Stacking of close-packed layers, with J₁, J₂ and J₄

An infinite stack of close-packed layers has each layer in position A, B or C, unlike the one below. Let σᵢ = +1 if the step to layer i is A→B, B→C or C→A, and −1 otherwise. The energy is the sum over i of w = −J₁σᵢ₋₁σᵢ − J₂σᵢ₋₂σᵢ − J₄σᵢ₋₄σᵢ. Bound the least energy per layer, E₀, over all sequences, for (J₁, J₂, J₄) = (−4, 1, −1), (1, −2, −3) and (−2, 1, −1).

Call a layer h if its two neighbours have the same position, and c otherwise. Then σ changes sign exactly at the h layers, so the letters fix every term. A sequence is a walk v → v′ on 8 states, the last three symbols, and w(x) is the cost of appending x. For any function u, u(v′) − u(v) telescopes, so E₀ ≥ min [w + u(v′) − u(v)] over all steps. Any cycle's mean cost is an upper bound, and the best u reaches the minimum mean cycle.

For (−4, 1, −1), no step is cheaper than appending h to chh, so E₀ ≥ −4 − 1 − 1 = −6.

v | w(c) | w(h)
ccc | 4 | −4
cch | 4 | −4
chc | 2 | −2
chh | 6 | −6
hcc | 2 | −2
hch | 6 | −6
hhc | 4 | −4
hhh | 4 | −4

Write the state as abd, with c = +1 and h = −1. A linear program finds the best polynomial u of each degree.
Degree 1, 3 coefficients: u = −3a − 4b − 4d gives E₀ ≥ −4. Then no excess Δ = w + u(v′) − u(v) + 4 is negative:

v | u | Δ(c) | Δ(h)
ccc | −11 | 8 | 8
cch | −3 | 8 | 8
chc | −3 | 4 | 8
chh | 5 | 8 | 4
hcc | −5 | 0 | 4
hch | 3 | 4 | 0
hhc | 3 | 0 | 0
hhh | 11 | 0 | 0

Δ vanishes along hhh → hhh, which repeats (h), the polytype 2H with layers AB, so E₀ = J₁ − J₂ − J₄ = −4. No other cycle ties. A cheapest fault, …(h) chhh (h)…, pays 4 on chh → hhh. Now vary J₂ alone. As E₀ is concave, certificates at the crossings and limits (not shown) prove the whole table.

a ground state | E₀ | range
(ch) = 4H | 1 + J₂ | J₂ ≤ −4
(chhh) = 8H | −3 | −4 ≤ J₂ ≤ 0
(h) = 2H | −3 − J₂ | J₂ ≥ 0

For (1, −2, −3), no step is cheaper than appending c to cch, so E₀ ≥ −1 − 2 − 3 = −6.

v | w(c) | w(h)
ccc | 4 | −4
cch | −6 | 6
chc | −2 | 2
chh | 0 | 0
hcc | −2 | 2
hch | 0 | 0
hhc | 4 | −4
hhh | −6 | 6

Karp's algorithm finds the cycle (ccch) = 8H, which gives E₀ ≤ −7/2. Gaps are relative to the full range of the energy per layer, from the minimum to the maximum mean cycle, 19/2.
Degree 1, 3 coefficients: u = d/2 gives E₀ ≥ −5, a gap of 16%.
Degree 2, 6 coefficients: u = (2d − 3ab − 3bd)/4 gives E₀ ≥ −7/2. Then no excess Δ = w + u(v′) − u(v) + 7/2 is negative:

v | u | Δ(c) | Δ(h)
ccc | −1 | 15/2 | 0
cch | −1/2 | 0 | 19/2
chc | 2 | 0 | 9/2
chh | −1/2 | 9/2 | 2
hcc | 1/2 | 0 | 9/2
hch | 1 | 9/2 | 2
hhc | 1/2 | 15/2 | 0
hhh | −2 | 0 | 19/2

Δ vanishes along cch → chc → hcc → ccc → cch, which repeats (ccch), the polytype 8H with layers ABCABACB, so E₀ = (2J₄ − J₁)/2 = −7/2. No other cycle ties. A cheapest fault, …(ccch) cch (ccch)…, pays 9/2 on hcc → cch. Now vary J₂ alone.

a ground state | E₀ | range
(ch) = 4H | 3 + J₂ | J₂ ≤ −13/2
(ccch) = 8H | −7/2 | −13/2 ≤ J₂ ≤ 11/2
(c) = 3C | 2 − J₂ | J₂ ≥ 11/2

For (−2, 1, −1), no step is cheaper than appending h to chh, so E₀ ≥ −2 − 1 − 1 = −4.

v | w(c) | w(h)
ccc | 2 | −2
cch | 2 | −2
chc | 0 | 0
chh | 4 | −4
hcc | 0 | 0
hch | 4 | −4
hhc | 2 | −2
hhh | 2 | −2

Degree 1, 3 coefficients: u = −a − 2b − 2d gives E₀ ≥ −2. Then no excess Δ = w + u(v′) − u(v) + 2 is negative:

v | u | Δ(c) | Δ(h)
ccc | −5 | 4 | 4
cch | −1 | 4 | 4
chc | −1 | 0 | 4
chh | 3 | 4 | 0
hcc | −3 | 0 | 4
hch | 1 | 4 | 0
hhc | 1 | 0 | 0
hhh | 5 | 0 | 0

Δ vanishes along hhh → hhh, which repeats (h), the polytype 2H with layers AB, so E₀ = J₁ − J₂ − J₄ = −2. Other cycles, such as (chhh) = 8H, have no excess either. In all, 5 steps on 4 states lie on such cycles. The largest eigenvalue of their adjacency matrix is the root 1.3803 of x⁴ − x³ − 1, whose logarithm, 0.322, is the residual entropy per layer. Now vary J₂ alone.

a ground state | E₀ | range
(ch) = 4H | 1 + J₂ | J₂ ≤ −3
(chhh) = 8H | −2 | −3 ≤ J₂ ≤ 1
(h) = 2H | −1 − J₂ | J₂ ≥ 1